Two-dimensional LiH³⁺ at a bond length of 0.25 in a trap: a lower bound from the local energy, built term by term

An electron moves in the xz plane around two fixed nuclei on the z axis: A, of charge 3, at z = −0.125, and B, of charge 1, at z = 0.125. Its distances are a from A, b from B and r from the origin. A harmonic trap of frequency 25 is centred on the origin. E is the ground-state energy. In atomic units, without the constant Coulomb energy between A and B,
  H = −∇²/2 + V, with V = −3/a − 1/b + 625r²/2.
A large variational calculation gives E ≈ −11.9613 (computed). The task is to prove a lower bound without a basis set.

Use the elliptic coordinates λ = 4(a + b) and μ = 4(a − b), and let p = λ² − μ², so that λ ≥ 1, −1 ≤ μ ≤ 1 and V = 625(−1 + λ² + μ²)/128 − 32λ/p + 16μ/p. The lowest state is unique and has no nodes, so it is a function of λ and μ. With Δ = ∇²,
  |∇λ|² = 64(λ² − 1)/p, |∇μ|² = 64(1 − μ²)/p, ∇λ·∇μ = 0, Δλ = 64λ/p, Δμ = −64μ/p.

The local energy of φ = exp(−S) is
  W = Hφ/φ = V + ΔS/2 − |∇S|²/2.
For any state ψ of this form, integration by parts gives ⟨ψ|H − W|ψ⟩ = ∫|∇ψ − ψ∇φ/φ|²/2 ≥ 0, so E ≥ inf W (Barta's inequality). Here S must be finite inside the region. It may have cusps, but no kink across a line, which would add a delta function to W. W is concave in the coefficients of S, so optimizing them is a convex problem with one constraint for each configuration, and only a few constraints are active. Adding a multiple of f to S changes W at the rate Δf/2 − ∇S·∇f. It can raise the best bound by at most its coefficient times the sum of these rates, weighted by the active constraints' Lagrange multipliers. Limits are for ε → 0⁺. Where W diverges, the constraint is that its leading coefficient is not negative, and the rates are those of that coefficient. The rates use the printed coefficients. Multipliers and optimized values are only computed. The multipliers add up to 1, apart from those where W diverges, and negligible ones are left out. “Proved” means that W ≥ the bound, with its denominators cleared, was verified rigorously for all configurations by Bernstein subdivision. Proved bounds are rounded down, and the gaps and their percentages come from the bounds and E as printed.

Start with S = αλ + βμ, for which
  W = −32α²(λ² − 1)/p − 32β²(1 − μ²)/p + 625(−1 + λ² + μ²)/128 + 32(α − 1)λ/p + 16(1 − 2β)μ/p.
With β = 0.5 and α = 1.1, E ≥ −24.6 is proved, which leaves a gap of 13 to the computed E.
At the optimum, the active constraints are:
  (1) λ = 1.27, μ = 1 (on the axis, 0.034 from B): multiplier 0.49
  (2) λ = 1.27, μ = −1 (on the axis, 0.034 from A): multiplier 0.51
Constraint (1) lies on μ = 1, where
  W = −32α² + 625λ²/128 + 16(1 − 2β)/(λ² − 1) + 32(α − 1)λ/(λ² − 1).

Each new term comes from a scan of simple ones, with constants sized from the variational wave function. Every candidate in turn is added, with all the coefficients roughly optimized, and one is picked by how much of the gap it closes, with a penalty for a long Δf. The other candidates shown are sampled afterwards, favouring those that gain, but leaving out any that beat it or nearly tie. Pairs of the candidates shown are tried too, though some may be skipped. A pair is kept only if it looks clearly better than those tried that include the term picked and have no tiny coefficient. The search also tries dropping a term that it added earlier, or changing any constant in it. These tries are reported only when they are adopted.

Round 1. About 50 candidates are tried for a term γf, including these:
  f = λμ³, Δf = 128λ(3μ − 4μ³)/p.
  f = λ², Δf = 128(2λ² − 1)/p.
  f = ln(6 − μ), Δf = (64μ/(6 − μ) − 64(1 − μ²)/(6 − μ)²)/p.
  f = μ³/λ, Δf = 128(3μ/λ − μ³/λ³ − 4μ³/λ)/p.
  f = ln(3 − μ²), Δf = (128(2μ² − 1)/(3 − μ²) + 256(μ⁴ − μ²)/(3 − μ²)²)/p.
  f = λμ², Δf = 64λ(2 − 3μ²)/p.
  f = μ²/λ², Δf = 128(1/λ² − 3μ²/λ⁴)/p.
The rates are left out, because not all their weighted sums are reliable.
With all the coefficients optimized again:
  f | best γ | bound
  λμ³ | no gain (meaning under about 1% of what is left to gain)
  λ² | 0.12 | −17.0
  ln(6 − μ) | 4.7 | −17.4
  μ³/λ | no gain
  ln(3 − μ²) | 0.15 | −17.9
  λμ² | −0.051 | −17.8
  μ²/λ² | 0.023 | −23.9
Keep λ², so that S = αλ + βμ + γλ².
With γ = 0.12, β = 0.5 and α = 0.76, E ≥ −17.1 is proved, which leaves a gap of 5.1.
At the optimum, the active constraints are:
  (1) λ = 1.7, μ = −1 (on the axis, 0.088 from A): multiplier 1
  (2) λ = 1 + ε, μ = 1 (at B): εW → 16α − 16β + 32γ − 8, multiplier 2
  (3) λ = 1, μ = ε − 1 (at A): εW → 16α + 16β + 32γ − 24, multiplier 0.91
Constraint (1) lies on μ = −1, where
  W = 64γ + 625λ²/128 + 16(2β − 1)/(λ² − 1) + 32(α − 1)λ/(λ² − 1) + 64γλ²/(λ² − 1) − 32(α + 2γλ)².

Round 2. About 45 candidates are tried for a term δf, including these:
  f = λμ².
  f = 1/(6 − μ), Δf = (128(1 − μ²)/(6 − μ)³ − 64μ/(6 − μ)²)/p.
  f = ln(3 − μ²).
  f = μ²/λ².
  f = μ/(2 + λ), Δf = (−64μ/(2 + λ) − 64λμ/(2 + λ)² + 128μ(λ² − 1)/(2 + λ)³)/p.
With all the coefficients optimized again:
  f | rates at (1), (2), (3) | weighted sum | best δ | bound
  λμ² | −100, −16, −16 | −150 | −0.023 | −14.2
  1/(6 − μ) | 0.35, −0.64, 0.33 | −0.63 | −7.0 | −12.8
  ln(3 − μ²) | 17, 16, 16 | 64 | 0.079 | −12.5
  μ²/λ² | 30, −64, −64 | −160 | −0.042 | −14.4
  μ/(2 + λ) | −0.045, −7.1, 7.1 | −7.8 | no gain
Keep ln(3 − μ²), so that S = αλ + βμ + γλ² + δ ln(3 − μ²).
With δ = 0.08, γ = 0.13, β = 0.506 and α = 0.6665, E ≥ −12.54 is proved, which leaves a gap of 0.58.
At the optimum, the active constraints are:
  (1) λ = 1.73, μ = 1 (on the axis, 0.091 from B): multiplier 0.56
  (2) λ = 1, μ = −0.77 (between A and B, 0.029 from A): multiplier 0.35
  (3) λ = 1.74, μ = −0.76 (0.12 from A): multiplier 0.09
Constraint (2) lies on λ = 1, where
  W = 625μ²/128 + 32(α + 2γ − 1)/(1 − μ²) + 16(1 − 2β)μ/(1 − μ²) + 64δμ²/((1 − μ²)(3 − μ²)) − 64δ/(3 − μ²) − 128δμ²/(3 − μ²)² − 32(β − 2δμ/(3 − μ²))².

Round 3. About 40 candidates are tried for a term ηf, including these:
  f = ln(10 + λ²), Δf = (128(2λ² − 1)/(10 + λ²) + 256(λ² − λ⁴)/(10 + λ²)²)/p.
  f = μ²/λ, Δf = 64(2/λ − 2μ²/λ³ − 3μ²/λ)/p.
  f = 1/λ, Δf = 64(1/λ − 2/λ³)/p.
  f = μ/λ, Δf = −128μ/(λ³p).
  f = ln(1.5 − μ), Δf = (64μ/(1.5 − μ) − 64(1 − μ²)/(1.5 − μ)²)/p.
  f = ln(1.5 − μ²), Δf = (128(2μ² − 1)/(1.5 − μ²) + 256(μ⁴ − μ²)/(1.5 − μ²)²)/p.
With all the coefficients optimized again:
  f | rates at (1), (2), (3) | weighted sum | best η | bound
  ln(10 + λ²) | −8.97, 14.3, −7.58 | −0.70 | −0.52 | −12.19
  μ²/λ | 8.4, −21, 16 | −1.2 | no gain
  1/λ | 27, −79, 22 | −11 | −0.029 | −12.30
  μ/λ | 18, 85, −15 | 38 | no gain
  ln(1.5 − μ) | 32, −17, −2.8 | 12 | 0.018 | −12.41
  ln(1.5 − μ²) | 64, −120, −21 | −8.1 | −0.0042 | −12.49
Keep ln(10 + λ²), so that S = αλ + βμ + γλ² + δ ln(3 − μ²) + η ln(10 + λ²).
With η = −0.52, δ = 0.074, γ = 0.162, β = 0.5038 and α = 0.7004, E ≥ −12.2 is proved, which leaves a gap of 0.24.
At the optimum, the active constraints are:
  (1) λ = 1.52, μ = −0.81 (0.089 from A): multiplier 0.44
  (2) λ = 1.5, μ = 1 (on the axis, 0.063 from B): multiplier 0.21
  (3) λ = 1, μ = −0.81 (between A and B, 0.024 from A): multiplier 0.17
  (4) λ = 1, μ = −0.36 (between A and B, 0.080 from A): multiplier 0.11
  (5) λ = 3, μ = −0.4 (0.33 from A): multiplier 0.07
  (6) λ = 1 + ε, μ = 1 (at B): εW → 16α − 16β + 32γ + 16δ + 32η/11 − 8, multiplier 0.15

Round 4. About 40 candidates are tried for a term ζf, including these:
  f = ln(1.5 − μ).
  f = λμ, Δf = 0.
  f = μ³/λ.
  f = 1/(1.5 − μ), Δf = (128(1 − μ²)/(1.5 − μ)³ − 64μ/(1.5 − μ)²)/p.
  f = ln(0.3 + λ²μ²), Δf = (128(λ² − μ²)/(0.3 + λ²μ²) + 256(λ²μ⁴ − λ⁴μ²)/(0.3 + λ²μ²)²)/p.
With all the coefficients optimized again:
  f | rates at (1), (2), (3), (4), (5), (6) | weighted sum | best ζ | bound
  ln(1.5 − μ) | −4.8, 51, −23, 1.6, 0.075, 32 | 9.7 | 0.014 | −12.122
  λμ | 32, −68, −36, −33, 25, 0 | −8.2 | no gain
  μ³/λ | −24, −19, −28, −75, −3.4, −64 | −37 | −0.0010 | −12.179
  1/(1.5 − μ) | 2.6, −100, 13, 4.1, 0.40, −64 | −27 | −0.0062 | −12.103
  ln(0.3 + λ²μ²) | −68, −99, 35, 120, −59, 0 | −36 | no gain
Keep 1/(1.5 − μ), so that S = αλ + βμ + γλ² + δ ln(3 − μ²) + η ln(10 + λ²) + ζ/(1.5 − μ).
With ζ = −0.006, η = −0.52, δ = 0.061, γ = 0.1621, β = 0.5123 and α = 0.6988, E ≥ −12.11 is proved, which leaves a gap of 0.15.
At the optimum, the active constraints are:
  (1) λ = 1.51, μ = −0.18 (0.17 from A): multiplier 0.8088
  (2) λ = 1, μ = −0.2 (between A and B, 0.10 from A): multiplier 0.09
  (3) λ = 3, μ = 0.99 (0.25 from B): multiplier 0.06
  (4) λ = 1, μ = −0.96 (between A and B, 0.0050 from A): multiplier 0.04
  (5) λ = 1, μ = 0.98 (between A and B, 0.0025 from B): multiplier 0.001
  (6) λ = 1.5, μ = 1 (on the axis, 0.063 from B): multiplier 0.0002

Round 5. About 35 candidates are tried for a term κf, including these:
  f = ln(0.5 + μ²), Δf = (128(1 − 2μ²)/(0.5 + μ²) + 256(μ⁴ − μ²)/(0.5 + μ²)²)/p.
  f = λμ⁴, Δf = 192λ(4μ² − 5μ⁴)/p.
  f = ln(2 − μ), Δf = (64μ/(2 − μ) − 64(1 − μ²)/(2 − μ)²)/p.
  f = μ⁴/λ², Δf = 384(2μ²/λ² − μ⁴/λ⁴ − 2μ⁴/λ²)/p.
  f = ln(λ² + μ²), Δf = 256/(λ² + μ²)².
  f = λμ².
With all the coefficients optimized again:
  f | rates at (1), (2), (3), (4), (5), (6) | weighted sum | best κ | bound
  ln(0.5 + μ²) | 53, 120, −5.4, −490, −1100, −34 | 33 | 0.0030 | −12.032
  λμ⁴ | 8.5, 16, −120, −560, −2000, −180 | −23 | −0.0018 | −12.086
  ln(2 − μ) | 2.47, 5.44, 3.90, −124, 773, 25.6 | −1.5 | −0.050 | −12.078
  μ⁴/λ² | 2.5, 16, 6.6, −1600, −4200, 9.8 | −64 | no gain
  ln(λ² + μ²) | −24, 130, −57, 71, 5.7, −50 | −8.3 | no gain
  λμ² | 47, 76, −110, −240, −770, −110 | 28 | no gain
Keep ln(0.5 + μ²), so that S = αλ + βμ + γλ² + δ ln(3 − μ²) + η ln(10 + λ²) + ζ/(1.5 − μ) + κ ln(0.5 + μ²).
With κ = 0.003, ζ = −0.014, η = −0.52, δ = 0.0607, γ = 0.1623, β = 0.5202 and α = 0.6971, E ≥ −12.035 is proved, which leaves a gap of 0.074.
At the optimum, the active constraints are:
  (1) λ = 1.51, μ = −0.33 (0.15 from A): multiplier 0.6768
  (2) λ = 1.51, μ = 0.86 (0.081 from B): multiplier 0.12
  (3) λ = 1, μ = −0.91 (between A and B, 0.011 from A): multiplier 0.1
  (4) λ = 3, μ = −0.3 (0.34 from A): multiplier 0.07
  (5) λ = 1, μ = 0.86 (between A and B, 0.018 from B): multiplier 0.03
  (6) λ = 1, μ = −0.3 (between A and B, 0.088 from A): multiplier 0.003
  (7) λ = 3, μ = −1 (on the axis, 0.25 from A): multiplier 0.0002

Round 6. Try other constants in the term 1/(1.5 − μ), written as 1/(1 + k − μ):
  k = 0.1: −12.142
  k = 0.2: −12.105
  k = 1: −12.003
  k = 3: −12.042
Keep k = 1, so that S = αλ + βμ + γλ² + δ ln(3 − μ²) + η ln(10 + λ²) + ζ/(2 − μ) + κ ln(0.5 + μ²).
With κ = 0.0047, ζ = −0.054, η = −0.52, δ = 0.0569, γ = 0.16236, β = 0.5299 and α = 0.69648, E ≥ −12.005 is proved, which leaves a gap of 0.044.
At the optimum, the active constraints are:
  (1) λ = 1.51, μ = −0.39 (0.14 from A): multiplier 0.5676
  (2) λ = 1, μ = 0.3 (between A and B, 0.088 from B): multiplier 0.14
  (3) λ = 1.51, μ = 0.94 (0.071 from B): multiplier 0.1
  (4) λ = 1.52, μ = −0.93 (0.074 from A): multiplier 0.07
  (5) λ = 3, μ = −0.4 (0.33 from A): multiplier 0.06
  (6) λ = 1, μ = −0.93 (between A and B, 0.0088 from A): multiplier 0.06
  (7) λ = 1.5, μ = 0.3 (0.15 from B): multiplier 0.002
  (8) λ = 3, μ = 1 (on the axis, 0.25 from B): multiplier 0.0004

Round 7. About 30 candidates are tried for a term νf, including these:
  f = 1/λ.
  f = ln(0.2 + μ²), Δf = (128(1 − 2μ²)/(0.2 + μ²) + 256(μ⁴ − μ²)/(0.2 + μ²)²)/p.
  f = ln(2 + λ − μ), Δf = 128/((2 + λ − μ)²(λ − μ)).
  f = ln(5 + λ − μ), Δf = 320/((5 + λ − μ)²(λ − μ)).
With all the coefficients optimized again:
  f | best ν | bound
  1/λ | −0.0031 | −11.994
  ln(0.2 + μ²) | −0.00063 | −11.996
  ln(2 + λ − μ) | no gain
  ln(5 + λ − μ) | no gain
Keep 1/λ, so that S = αλ + βμ + γλ² + δ ln(3 − μ²) + η ln(10 + λ²) + ζ/(2 − μ) + κ ln(0.5 + μ²) + ν/λ.
With ν = −0.003, κ = 0.0047, ζ = −0.054, η = −0.48, δ = 0.0568, γ = 0.16135, β = 0.52987 and α = 0.68834, E ≥ −11.996 is proved, which leaves a gap of 0.035.

In all, S = 0.68834λ + 0.52987μ + 0.16135λ² + 0.0568 ln(3 − μ²) − 0.48 ln(10 + λ²) − 0.054/(2 − μ) + 0.0047 ln(0.5 + μ²) − 0.003/λ
gives E ≥ −11.996. The gap is 0.27% of the first one. Optimized, all the terms give −11.994, and leaving out one that was added earlier would give:
  without λ²: −12.92
  without ln(3 − μ²): −12.73
  without ln(10 + λ²): −12.104
  without 1/(2 − μ): −12.17
  without ln(0.5 + μ²): −12.114